Free energy of the spin-½ transverse-field Ising antiferromagnet on the Lieb lattice with two types of bond at T = 2

The infinite Lieb lattice has sites A, B and C in each cell (x,y). With a bare letter meaning cell 0, the bonds of type 1 are the translates of A–B and A–B(−1,0); those of type 2 are the translates of A–C and A–C(0,−1). Each site has Pauli matrices X, Y, Z, and H is the sum of XᵢXⱼ over bonds of type 1, (1/2) XᵢXⱼ over bonds of type 2 and −4 Zᵢ over sites. Bound f = −T ln tr e^(−H/T) per site.

Bounds are rounded outwards (lower ones down, upper ones up). Gaps and their scale Δ come from the printed numbers, and Δ is rounded up.

Cover the lattice with copies of a tile of N sites. The product of their Gibbs states gives Nf ≤ −T ln tr e^(−H_tile/T) + ⟨cut bonds⟩ (Gibbs–Bogoliubov). For a lower bound, put bonds related by H's symmetries in one class, and divide each coupling in the tile by the share of its class that the tiles keep. H is then the mean of that tiling's symmetric images, and as f is concave in H, Nf is at least the scaled tile's free energy.

The tile 1 = A, 2 = B, 3 = C has these levels.
even number of ↓: on ↑↑↑, ↑↓↓, ↓↑↓, ↓↓↑, [−12, 0, 1/2, 1; 0, 4, 1, 1/2; 1/2, 1, 4, 0; 1, 1/2, 0, 4] gives −12.078, 2.908, 4.028, 5.142
odd number of ↓: on ↑↑↓, ↑↓↑, ↓↑↑, ↓↓↓, [−4, 0, 1/2, 1; 0, −4, 1, 1/2; 1/2, 1, −4, 0; 1, 1/2, 0, 12] gives −5.142, −4.028, −2.908, 12.078
With them unrounded, the trace is e^(6.03899) + e^(2.571) + e^(2.014) + e^(1.454) + e^(−1.45) + … ≈ 444.8, and the cut bonds average zero, so f ≤ −4.0650. Scaling 1–2, 1–3 by 2 makes the trace e^(6.15516) + e^(3.1645) + e^(2.056) + e^(0.935) + e^(−0.94) + … ≈ 505.7, so f ≥ −4.1507.

These are the bounds from the tiles found to keep the most squared coupling, with times that leave out that search.
N | bonds kept | f ≥ | f ≤ | time
3 | 2 of 4 | −4.1507 | −4.0650 | <0.01 s
6 | 5 of 8 | −4.1216 | −4.0767 | <0.01 s
9 | 8 of 12 | −4.1154 | −4.0806 | 0.09 s

Now order the sites by y, then x, then letter. Give each a shield, a few earlier sites, and let h be its bonds to earlier sites plus its field. By strong subadditivity, f is at least the mean over sites of ⟨h⟩ − T[S(site and shield) − S(shield)]. Each term alone is at least −T ln λmax(R), where R is e^(−h/T) traced over the site.
A has the earlier neighbours B(−1,0), C(0,−1), and R has eigenvalues 7.638 (×2), 8.584 (×2). Its shield then grows by C(1,−1), C(2,−1).
B has the earlier neighbour A, and R = 7.985. Its shield then grows by C(1,−1), C(2,−1), C(3,−1).
C has the earlier neighbour A, and R = 7.638. Its shield then grows by C(−1,0), C(−2,0), B.
So −(2/3) ln(8.584 × 7.985 × 7.638) gives f ≥ −4.18. The Markov entropy decomposition instead minimizes that mean over density matrices that agree wherever their images under H's symmetries overlap, with shields grown to k sites. Its gap to the best tiling's f ≤ −4.0806 is given relative to Δ = 2.72, the most that the best lower bound lets f lie below −T ln 2.
k | unknown averages | f ≥ | gap/Δ | time
1 | 19 | −4.1006 | 0.74% | 0.09 s
2 | 39 | −4.0973 | 0.61% | 0.1 s
3 | 151 | −4.0965 | 0.58% | 0.2 s
4 | 447 | −4.0963 | 0.58% | 1 s

These are some uncertified averages in the density matrices that attain those bounds, with a dash where none of them holds the sites.
average | k = 1 | k = 2 | k = 4
⟨XX⟩ on A, B | −0.154 | −0.153 | −0.149
⟨XX⟩ on A, C | −0.096 | −0.079 | −0.074
⟨Z⟩ on A | 0.935 | 0.935 | 0.937
⟨Z⟩ on B | 0.938 | 0.942 | 0.942
⟨Z⟩ on C | 0.956 | 0.958 | 0.958
⟨XX⟩ on B(−1,0), C(0,−1) | 0.164 | 0.041 | 0.016
⟨XX⟩ on A, C(1,−1) | – | −0.114 | −0.006
⟨XX⟩ on C, C(−1,0) | – | 0.016 | 0.002

For comparison, the high-temperature series −T ln 2 − (101/12)T⁻¹ + (7441/288)T⁻³ is no bound. It is set beside the bounds on f here.
T | k = 3 ≥ | tiles ≤ | series
8 | −6.551 | −6.540 | −6.547
4 | −4.570 | −4.554 | −4.473
2 | −4.097 | −4.080 | −2.365
1 | −4.063 | −4.040 | 16.727
1/2 | −4.075 | −4.040 | 189.515